An atom without the Pauli principle: 10 bosons around a charge 20

In atomic units and in the continuum, ten bosons of unit mass around a fixed charge 20 have H = Σ (pᵢ²/2 − 20/rᵢ) + Σ 1/rᵢⱼ, with 45 pairs. Bound the lowest energy E.

Final and intermediate bounds are rounded outwards (lower ones down, upper ones up). Gaps and percentages come from the printed numbers.

1. No repulsion. All 10 can be in 1s, so E ≥ −10·20²/2 = −2000.

2. Pair projections. Let Pᵢ project particle i on e^(−20r), outside which its energy is at least −50. Two particles in e^(−20r) have ⟨r₁₂⟩ = 7/64, so by Cauchy–Schwarz 1/rᵢⱼ ≥ (64/7)PᵢPⱼ. With n = Σ Pᵢ,
H ≥ −500 − 150n + (32/7)n(n − 1).
Raising n lowers this while n < 525/32, so the worst n is 10: E ≥ −500 − 1500 + 2880/7 = −11120/7 ≥ −1588.6.

3. Hulthén screening. With v = δ/(e^(δr) − 1), 10 bosons in the potential −20v have at least S = −5(20 − δ/2)² = −2000 + 100δ − 5δ²/4. A cloud with potential Q(1/r − v) turns p²/2 − 20/r into Q/20 of the screened operator plus 1 − Q/20 of the bare one, and each is filled separately. The kernel w = 1/r − v has a positive Fourier transform (Mathieu's inequality), and w(0) = δ/2. So the w-energy of 10 unit charges and a central −Q, self-energies included, isn't negative: Σ 1/rᵢⱼ ≥ QΣ w(rᵢ) − (10 + Q²)δ/4. The rows show the best Q from a scan of integers, and a few others.
Q = 5: E ≥ (1/4)S − (3/4)·2000 − (10/4 + 25/4)δ ≥ −2000 + 16.25δ − 0.3125δ², at least −1788.8 for δ = 26.
Q = 7: E ≥ (7/20)S − (13/20)·2000 − (10/4 + 49/4)δ ≥ −2000 + 20.25δ − 0.4375δ², at least −1765.7 for δ = 23.
Q = 10: E ≥ (1/2)S − (1/2)·2000 − (10/4 + 100/4)δ ≥ −2000 + 22.5δ − 0.625δ², at least −1797.5 for δ = 18.

4. Onsager's inequality with a fitted potential. The kernel (1 − e^(−μr))/r < 1/r is positive definite, and completing its square about a potential u(r)/r with u(0) = 0 gives Σ 1/rᵢⱼ ≥ Σ u(rᵢ)/rᵢ − ½∫(u′² + u″²/μ²)dr − 5μ. Choose a positive orbital φ with the cusp 20, and read off the Φ = u/r that makes it the ground state of p²/2 − 20/r + Φ. The rows are at and near φ's optimized power.
For φ = y^0.3·e^(−17r) with y = 1/(1 + 10r), the level is −144.5 and Φ = 81y + 19.5y². Then u′ = 61.5y² + 39y³, u″ = −10(123y³ + 117y⁴) and dr = −dy/(10y²), so
∫u′² = (61.5²/3 + 61.5·19.5 + 0.8·19.5²)/10 ≤ 276.5, ∫u″² = 10·(0.8·61.5² + 4·61.5·19.5 + 36·19.5²/7) ≤ 97790,
and μ = 27 gives E ≥ −10·144.5 − 276.5/2 − 97790/(2·27²) − 135 ≥ −1785.4.
For φ = y^0.7·e^(−15.45r) with y = 1/(1 + 6.5r), the level is −119.35125 and Φ = 99.8725y + 25.13875y². Then u′ = 74.73375y² + 50.2775y³, u″ = −6.5(149.4675y³ + 150.8325y⁴) and dr = −dy/(6.5y²), so
∫u′² = (74.73375²/3 + 74.73375·25.13875 + 0.8·25.13875²)/6.5 ≤ 653.3, ∫u″² = 6.5·(0.8·74.73375² + 4·74.73375·25.13875 + 36·25.13875²/7) ≤ 99020,
and μ = 27 gives E ≥ −10·119.35125 − 653.3/2 − 99020/(2·27²) − 135 ≥ −1723.1.
For φ = y·e^(−15r) with y = 1/(1 + 5r), the level is −112.5 and Φ = 100y + 25y². Then u′ = 75y² + 50y³, u″ = −5(150y³ + 150y⁴) and dr = −dy/(5y²), so
∫u′² = (75²/3 + 75·25 + 0.8·25²)/5 = 850, ∫u″² = 5·(0.8·75² + 4·75·25 + 36·25²/7) ≤ 76080,
and μ = 25 gives E ≥ −10·112.5 − 850/2 − 76080/(2·25²) − 125 ≥ −1735.9.

5. A trial state. All 10 in e^(−ζr), where ⟨1/r₁₂⟩ = 5ζ/8, have ⟨H⟩ = 5ζ² − 200ζ + 225ζ/8. At ζ = 275/16, E ≤ −10·(275/16)²/2 ≤ −1477.0.

Result: −1588.6 ≤ E ≤ −1477.0. Relative to the trial energy's rise above step 1, 523, the gaps are 21.3% (pair projections), 55.2% (Onsager, Hulthén cloud) and 47.1% (Onsager, fitted orbital). The best product state has −1482.7 (uncertified), 105.9 above the lower bound and 5.7 below the upper. For the power 0.7, the terms in μ come to about 202.9, or 82.4% of that bound's gap of 246.1.

Second case. Ten bosons of unit mass around a fixed charge 30 have H = Σ (pᵢ²/2 − 30/rᵢ) + Σ 1/rᵢⱼ, with 45 pairs.

1. No repulsion. All 10 can be in 1s, so E ≥ −10·30²/2 = −4500.

2. Pair projections. Let Pᵢ project particle i on e^(−30r), outside which its energy is at least −225/2. Two particles in e^(−30r) have ⟨r₁₂⟩ = 7/96, so by Cauchy–Schwarz 1/rᵢⱼ ≥ (96/7)PᵢPⱼ. With n = Σ Pᵢ,
H ≥ −1125 − 675n/2 + (48/7)n(n − 1).
Raising n lowers this while n < 1575/64, so the worst n is 10: E ≥ −1125 − 3375 + 4320/7 = −27180/7 ≥ −3883.

3. Onsager's inequality with a fitted potential. The kernel (1 − e^(−μr))/r < 1/r is positive definite, and completing its square about a potential u(r)/r with u(0) = 0 gives Σ 1/rᵢⱼ ≥ Σ u(rᵢ)/rᵢ − ½∫(u′² + u″²/μ²)dr − 5μ.
For φ = y^0.2·e^(−26.8r) with y = 1/(1 + 16r), the level is −359.12 and Φ = 136.96y + 30.72y². Then u′ = 106.24y² + 61.44y³, u″ = −16(212.48y³ + 184.32y⁴) and dr = −dy/(16y²), so
∫u′² = (106.24²/3 + 106.24·30.72 + 0.8·30.72²)/16 ≤ 486.4, ∫u″² = 16·(0.8·106.24² + 4·106.24·30.72 + 36·30.72²/7) ≤ 431100,
and μ = 44 gives E ≥ −10·359.12 − 486.4/2 − 431100/(2·44²) − 220 ≥ −4166.
For φ = y^0.44·e^(−25.6r) with y = 1/(1 + 10r), the level is −327.68 and Φ = 156.64y + 31.68y². Then u′ = 124.96y² + 63.36y³, u″ = −10(249.92y³ + 190.08y⁴) and dr = −dy/(10y²), so
∫u′² = (124.96²/3 + 124.96·31.68 + 0.8·31.68²)/10 ≤ 996.7, ∫u″² = 10·(0.8·124.96² + 4·124.96·31.68 + 36·31.68²/7) ≤ 334900,
and μ = 40 gives E ≥ −10·327.68 − 996.7/2 − 334900/(2·40²) − 200 ≥ −4080.
For φ = y^0.9·e^(−25.14r) with y = 1/(1 + 5.4r), the level is −316.0098 and Φ = 148.4244y + 24.9318y². Then u′ = 123.4926y² + 49.8636y³, u″ = −5.4(246.9852y³ + 149.5908y⁴) and dr = −dy/(5.4y²), so
∫u′² = (123.4926²/3 + 123.4926·24.9318 + 0.8·24.9318²)/5.4 ≤ 1604, ∫u″² = 5.4·(0.8·123.4926² + 4·123.4926·24.9318 + 36·24.9318²/7) ≤ 149700,
and μ = 30 gives E ≥ −10·316.0098 − 1604/2 − 149700/(2·30²) − 150 ≥ −4196.

4. A trial state. All 10 in e^(−ζr), where ⟨1/r₁₂⟩ = 5ζ/8, have ⟨H⟩ = 5ζ² − 300ζ + 225ζ/8. At ζ = 435/16, E ≤ −10·(435/16)²/2 ≤ −3695.

Result: −3883 ≤ E ≤ −3695. Relative to the trial energy's rise above step 1, 805, the gaps are 23.4% (pair projections) and 47.8% (Onsager, fitted orbital). The best product state has −3701 (uncertified). For the power 0.44, the terms in μ come to about 305, or 79.2% of that bound's gap of 385.

Third case. Ten bosons of unit mass around a fixed charge 60 have H = Σ (pᵢ²/2 − 60/rᵢ) + Σ 1/rᵢⱼ, with 45 pairs.

1. No repulsion. All 10 can be in 1s, so E ≥ −10·60²/2 = −18000.

2. Pair projections. Let Pᵢ project particle i on e^(−60r), outside which its energy is at least −450. Two particles in e^(−60r) have ⟨r₁₂⟩ = 7/192, so by Cauchy–Schwarz 1/rᵢⱼ ≥ (192/7)PᵢPⱼ. With n = Σ Pᵢ,
H ≥ −4500 − 1350n + (96/7)n(n − 1).
Raising n lowers this while n < 1575/32, so the worst n is 10: E ≥ −4500 − 13500 + 8640/7 = −117360/7 ≥ −16766.

3. Onsager's inequality with a fitted potential. The kernel (1 − e^(−μr))/r < 1/r is positive definite, and completing its square about a potential u(r)/r with u(0) = 0 gives Σ 1/rᵢⱼ ≥ Σ u(rᵢ)/rᵢ − ½∫(u′² + u″²/μ²)dr − 5μ.
For φ = y^0.1·e^(−56.7r) with y = 1/(1 + 33r), the level is −1607.445 and Φ = 296.01y + 59.895y². Then u′ = 236.115y² + 119.79y³, u″ = −33(472.23y³ + 359.37y⁴) and dr = −dy/(33y²), so
∫u′² = (236.115²/3 + 236.115·59.895 + 0.8·59.895²)/33 ≤ 1079, ∫u″² = 33·(0.8·236.115² + 4·236.115·59.895 + 36·59.895²/7) ≤ 3948000,
and μ = 90 gives E ≥ −10·1607.445 − 1079/2 − 3948000/(2·90²) − 450 ≥ −17308.
For φ = y^0.2·e^(−55.6r) with y = 1/(1 + 22r), the level is −1545.68 and Φ = 341.44y + 58.08y². Then u′ = 283.36y² + 116.16y³, u″ = −22(566.72y³ + 348.48y⁴) and dr = −dy/(22y²), so
∫u′² = (283.36²/3 + 283.36·58.08 + 0.8·58.08²)/22 ≤ 2088, ∫u″² = 22·(0.8·283.36² + 4·283.36·58.08 + 36·58.08²/7) ≤ 3244000,
and μ = 90 gives E ≥ −10·1545.68 − 2088/2 − 3244000/(2·90²) − 450 ≥ −17152.
For φ = y^0.4·e^(−55.6r) with y = 1/(1 + 11r), the level is −1545.68 and Φ = 293.04y + 33.88y². Then u′ = 259.16y² + 67.76y³, u″ = −11(518.32y³ + 203.28y⁴) and dr = −dy/(11y²), so
∫u′² = (259.16²/3 + 259.16·33.88 + 0.8·33.88²)/11 ≤ 2917, ∫u″² = 11·(0.8·259.16² + 4·259.16·33.88 + 36·33.88²/7) ≤ 1043000,
and μ = 60 gives E ≥ −10·1545.68 − 2917/2 − 1043000/(2·60²) − 300 ≥ −17361.

4. A trial state. All 10 in e^(−ζr), where ⟨1/r₁₂⟩ = 5ζ/8, have ⟨H⟩ = 5ζ² − 600ζ + 225ζ/8. At ζ = 915/16, E ≤ −10·(915/16)²/2 ≤ −16352.

Result: −16766 ≤ E ≤ −16352. Relative to the trial energy's rise above step 1, 1648, the gaps are 25.1% (pair projections) and 48.5% (Onsager, fitted orbital). The best product state has −16358 (uncertified). For the power 0.2, the terms in μ come to about 650, or 81.25% of that bound's gap of 800.